Casimir bounds for a Heisenberg magnet on a tree of twelve sites

Site i has spin sᵢ and spin vector Sᵢ (ħ = 1). Enclose the lowest eigenvalue E₀ of
  (a) H = S₁·S₂ + S₂·S₃ + S₃·S₄ + S₃·S₅ + S₄·S₆ + S₅·S₇ + S₅·S₈ + S₈·S₉ + S₉·S₁₀ + S₉·S₁₁ + S₁₁·S₁₂, with all spins 1/2
  (b) H = S₁·S₂ + S₂·S₃ + 4S₃·S₄ + 2S₃·S₅ + 2S₄·S₆ + S₅·S₇ + 4S₅·S₈ + 4S₈·S₉ + 4S₉·S₁₀ + 4S₉·S₁₁ + 4S₁₁·S₁₂, with spin 1/2 on sites 1, 5, 6, 7, 8, 10 and 12; 5/2 on sites 2, 3, 4, 9 and 11
  (c) H = −S₁·S₂ + S₂·S₃ + S₃·S₄ + 2S₃·S₅ − S₄·S₆ − S₅·S₇ + 2S₅·S₈ − S₈·S₉ − S₉·S₁₀ + S₉·S₁₁ + 2S₁₁·S₁₂, with all spins 1/2

Bounds are rounded outwards (lower ones down, upper ones up). Percentages come from the rounded numbers as printed.

(a) Giving each term its own lowest eigenvalue, E₀ ≥ −33/4. Larger blocks can do better, and the addition of angular momenta solves some of them.

If the spins of two groups of sites add up to p ≥ q, the scalar product of their spin vectors is at least −q(p + 1). Allowing stars (a site with some of its neighbours), write H as the sum of the left sides in
  S₁₁·S₁₂ ≥ −(1/2)·(3/2) = −3/4
  S₂·(S₁ + S₃) ≥ −(1/2)·2 = −1
  S₄·(S₃ + S₆) ≥ −1
  S₅·(S₃ + S₇ + S₈) ≥ −(1/2)·(5/2) = −5/4
  S₉·(S₈ + S₁₀ + S₁₁) ≥ −5/4
So E₀ ≥ −21/4 = −5.25.

For an upper bound, take the state with
  S₂ and S₁ + S₃ (spin 1) coupled to spin 1/2 up, with scalar product −1 and ⟨S₁ᶻ⟩ = ⟨S₃ᶻ⟩ = 1/3, ⟨S₂ᶻ⟩ = −1/6
  S₇ + S₈ (spin 1) and S₅ coupled to spin 1/2 up, with scalar product −1 and ⟨S₅ᶻ⟩ = −1/6, ⟨S₇ᶻ⟩ = ⟨S₈ᶻ⟩ = 1/3
  the singlets S₁₁·S₁₂ = S₄·S₆ = S₉·S₁₀ = −3/4
In a group of sites at its largest spin p, Sᵢ acts as sᵢ/p times the group's spin, and an inner bond gives sᵢsⱼ. The moments follow from a rule: if spins p and q are coupled to total spin S with Sᶻ = S, the first has the mean z component [S(S+1) + p(p+1) − q(q+1)]/(2S + 2). A bond between separate factors of the state gives ⟨Sᵢᶻ⟩⟨Sⱼᶻ⟩. This gives ⟨H⟩ = −1/2 − 1/2 + (1/3)·(−1/6) − 3/4 − 1/2 − 1/2 − 3/4 − 3/4 = −155/36 ≤ −4.3055.

Hence −5.25 ≤ E₀ ≤ −4.3055, a gap of 22% of the trial energy's depth below the spectrum's mean (at 0). Numerically (uncertified) E₀ ≈ −4.8788, so the upper bound has 61% of the slack.

(b) Term by term, E₀ ≥ −449/4.

Allowing stars, write H as the sum of the left sides in
  S₁·S₂ ≥ −(1/2)·(7/2) = −7/4
  S₃·S₄ ≥ −(5/2)·(7/2) = −35/4
  3S₅·S₈ ≥ −3·(1/2)·(3/2) = −9/4
  4S₁₁·S₁₂ ≥ −4·(1/2)·(7/2) = −7
  S₃·(S₂ + S₄ + S₅) ≥ −(5/2)·(13/2) = −65/4
  2S₄·(S₃ + S₆) ≥ −2·(5/2)·4 = −20
  S₅·(S₃ + S₇ + S₈) ≥ −(1/2)·(9/2) = −9/4
  4S₉·(S₈ + S₁₀ + S₁₁) ≥ −4·(5/2)·(9/2) = −45
The shared terms add up: 1 + 1 + 2 = 4 for S₃·S₄; 3 + 1 = 4 for S₅·S₈; 1 + 1 = 2 for S₃·S₅. So E₀ ≥ −413/4 = −103.25.

For an upper bound, take the state with
  S₁ + S₃ + S₆ (spin 7/2) and S₂ + S₄ + S₅ (spin 11/2) coupled to spin 2 down, with scalar product −91/4 and ⟨S₁ᶻ⟩ = ⟨S₆ᶻ⟩ = 1/3, ⟨S₂ᶻ⟩ = ⟨S₄ᶻ⟩ = −65/33, ⟨S₃ᶻ⟩ = 5/3, ⟨S₅ᶻ⟩ = −13/33
  S₈ + S₁₀ + S₁₁ (spin 7/2) and S₉ + S₁₂ (spin 3) coupled to spin 1/2 up, with scalar product −27/2 and ⟨S₈ᶻ⟩ = ⟨S₁₀ᶻ⟩ = 3/14, ⟨S₉ᶻ⟩ = −5/6, ⟨S₁₁ᶻ⟩ = 15/14, ⟨S₁₂ᶻ⟩ = −1/6
  S₇ᶻ = 1/2
This gives ⟨H⟩ = −65/44 − 325/44 + 4·(−325/44) + 2·(−65/44) + 2·(−65/44) + (−13/33)·(1/2) + 4·(−13/33)·(3/14) + 4·(−45/28) + 4·(−45/28) + 4·(−225/28) + 4·(−45/28) ≤ −96.2813.

Hence −103.25 ≤ E₀ ≤ −96.2813, a gap of 7.2% of the trial energy's depth below the spectrum's mean (at 0).

(c) Term by term, E₀ ≥ −8.

Allowing stars, write H as the sum of the left sides in
  −S₁·S₂ ≥ −1/4
  −S₄·S₆ ≥ −1/4
  −S₅·S₇ ≥ −1/4
  −S₈·S₉ ≥ −1/4
  −S₉·S₁₀ ≥ −1/4
  S₅·S₈ ≥ −(1/2)·(3/2) = −3/4
  S₁₁·S₁₂ ≥ −3/4
  S₃·(S₂ + S₄ + S₅) ≥ −(1/2)·(5/2) = −5/4
  S₅·(S₃ + S₈) ≥ −1
  S₁₁·(S₉ + S₁₂) ≥ −1
Here 1 + 1 = 2 for S₅·S₈, S₁₁·S₁₂, S₃·S₅. So E₀ ≥ −6.

For an upper bound, take the state with
  S₃ + S₈ (spin 1) and S₅ coupled to spin 1/2 down, with scalar product −1 and ⟨S₃ᶻ⟩ = ⟨S₈ᶻ⟩ = −1/3, ⟨S₅ᶻ⟩ = 1/6
  the singlet S₁₁·S₁₂ = −3/4
  S₁ᶻ = S₂ᶻ = S₄ᶻ = S₆ᶻ = S₇ᶻ = 1/2, S₁₀ᶻ = S₉ᶻ = −1/2
This gives ⟨H⟩ = −(1/2)·(1/2) + (1/2)·(−1/3) + (−1/3)·(1/2) + 2·(−1/2) − 1/4 − (1/6)·(1/2) + 2·(−1/2) − (−1/3)·(−1/2) − (−1/2)·(−1/2) + 2·(−3/4) = −29/6 ≤ −4.8333.

Hence −6 ≤ E₀ ≤ −4.8333, a gap of 24% of the trial energy's depth below the spectrum's mean (at 0). Numerically E₀ ≈ −5.3481, so the lower bound has 56% of the slack.